The saturation field of a Heisenberg magnet on an infinite diamond chain

Site i has spin sᵢ and spin vector Sᵢ (ħ = 1). H is the sum of h over all shifts of the site numbers by multiples of 3. When −BΣᵢ Sᵢᶻ is added, the fully polarized state is a ground state exactly when B ≥ B*. Enclose B* for
  (a) h = 2S₁·S₂ + S₁·S₃ + 3S₂·S₃ + S₂·S₄ + 2S₃·S₄, with all spins 1/2
  (b) h = S₁·S₂ + S₁·S₃ + S₂·S₃ + S₂·S₄ + S₃·S₄, with all spins 1/2
  (c) h = 2S₁·S₂ + 2S₁·S₃ + 2S₂·S₃ + S₂·S₄ + S₃·S₄, with all spins 1/2
  (d) h = S₁·S₂ + S₁·S₃ + 2S₂·S₃ + 2S₂·S₄ + 2S₃·S₄, with all spins 1/2

Bounds are rounded outwards (lower ones down, upper ones up). Percentages come from the rounded numbers as printed.

(a) Put nᵢ = sᵢ − Sᵢᶻ ≥ 0 and let J be the couplings. Counted from the polarized state, the energy is Σ Jnᵢnⱼ + Σ (B − Σⱼ Jsⱼ)nᵢ plus the transverse exchange. With |A|² = A†A, that exchange is the cross part of W/2, where
  W = (4/7)|S₂⁺ + S₃⁺|² + (5/28)|2S₁⁺ + 2S₂⁺ + S₃⁺|² + (3/28)|2S₁⁺ + 3S₂⁺ + 2S₃⁺|² + (1/14)|3S₁⁺ + 3S₂⁺ + S₃⁺|² + (5/28)|S₂⁺ + 2S₃⁺ + 2S₄⁺|² + (1/14)|S₂⁺ + 3S₃⁺ + 3S₄⁺|² + (3/28)|2S₂⁺ + 3S₃⁺ + 2S₄⁺|² + translates.
The rest of W is Σ κᵢSᵢ⁻Sᵢ⁺, and Sᵢ⁻Sᵢ⁺ = nᵢ(2sᵢ + 1 − nᵢ) ≤ 2sᵢnᵢ. Both W and Σ Jnᵢnⱼ are nonnegative and can be dropped. So no number of flips lowers the energy once B ≥ Σⱼ Jsⱼ + κᵢsᵢ at every site:
site | Σⱼ Jsⱼ | κᵢ | field
1 | 3 | 5/7 + 3/7 + 9/14 + 5/7 + 9/14 + 3/7 = 25/7 | 67/14
2 | 3 | 4/7 + 5/7 + 27/28 + 9/14 + 5/28 + 1/14 + 3/7 = 25/7 | 67/14
3 | 3 | 4/7 + 5/28 + 3/7 + 1/14 + 5/7 + 9/14 + 27/28 = 25/7 | 67/14
So B* ≤ 67/14.

One magnon, made by Σ uᵢSᵢ⁻, lowers the energy if B < Σ Jsᵢsⱼ(uᵢ − uⱼ)²/Σ sᵢuᵢ². With u = (−1, 2, −2), changing sign from cell to cell,
  B* ≥ [3² + (1/2)·1² + (3/4)·4²]/[(1/2)·1² + 2²] = 43/9 ≥ 4.7777.

Hence 4.7777 ≤ B* ≤ 4.7858, a gap of 0.17% of the lower bound.

(b) Now
  W = (1/2)|S₁⁺ + 2S₂⁺|² + (1/2)|S₁⁺ + 2S₃⁺|² + |S₂⁺ + S₃⁺ + S₄⁺|² + translates.
It is enough that B reach these fields:
site | Σⱼ Jsⱼ | κᵢ | field
1 | 2 | 1/2 + 1/2 + 1 = 2 | 3
2 | 3/2 | 2 + 1 = 3 | 3
3 | 3/2 | 2 + 1 = 3 | 3
So B* ≤ 3.

With u = (2, −1, −1) in every cell,
  B* ≥ [3²]/[(1/2)·2² + 1²] = 3. The bounds meet, so B* = 3.

(c) Now
  W = (1/2)|S₁⁺ + 2S₂⁺|² + (1/2)|S₁⁺ + 2S₃⁺|² + |S₁⁺ + S₂⁺ + S₃⁺|² + |S₂⁺ + S₃⁺ + S₄⁺|² + translates.
It is enough that B reach these fields:
site | Σⱼ Jsⱼ | κᵢ | field
1 | 3 | 1/2 + 1/2 + 1 + 1 = 3 | 9/2
2 | 5/2 | 2 + 1 + 1 = 4 | 9/2
3 | 5/2 | 2 + 1 + 1 = 4 | 9/2
So B* ≤ 9/2.

With u = (2, −1, −1) in every cell,
  B* ≥ [(3/2)·3²]/[(1/2)·2² + 1²] = 9/2 = 4.5. The bounds meet, so B* = 9/2 = 4.5.

(d) Now
  W = (1/2)|S₁⁺ + 2S₂⁺|² + (1/2)|S₁⁺ + 2S₃⁺|² + 2|S₂⁺ + S₃⁺ + S₄⁺|² + translates.
It is enough that B reach these fields:
site | Σⱼ Jsⱼ | κᵢ | field
1 | 3 | 1/2 + 1/2 + 2 = 3 | 9/2
2 | 5/2 | 2 + 2 = 4 | 9/2
3 | 5/2 | 2 + 2 = 4 | 9/2
So B* ≤ 9/2.

With u = (2, −1, −1) in every cell,
  B* ≥ [(3/2)·3²]/[(1/2)·2² + 1²] = 9/2 = 4.5. The bounds meet, so B* = 9/2 = 4.5.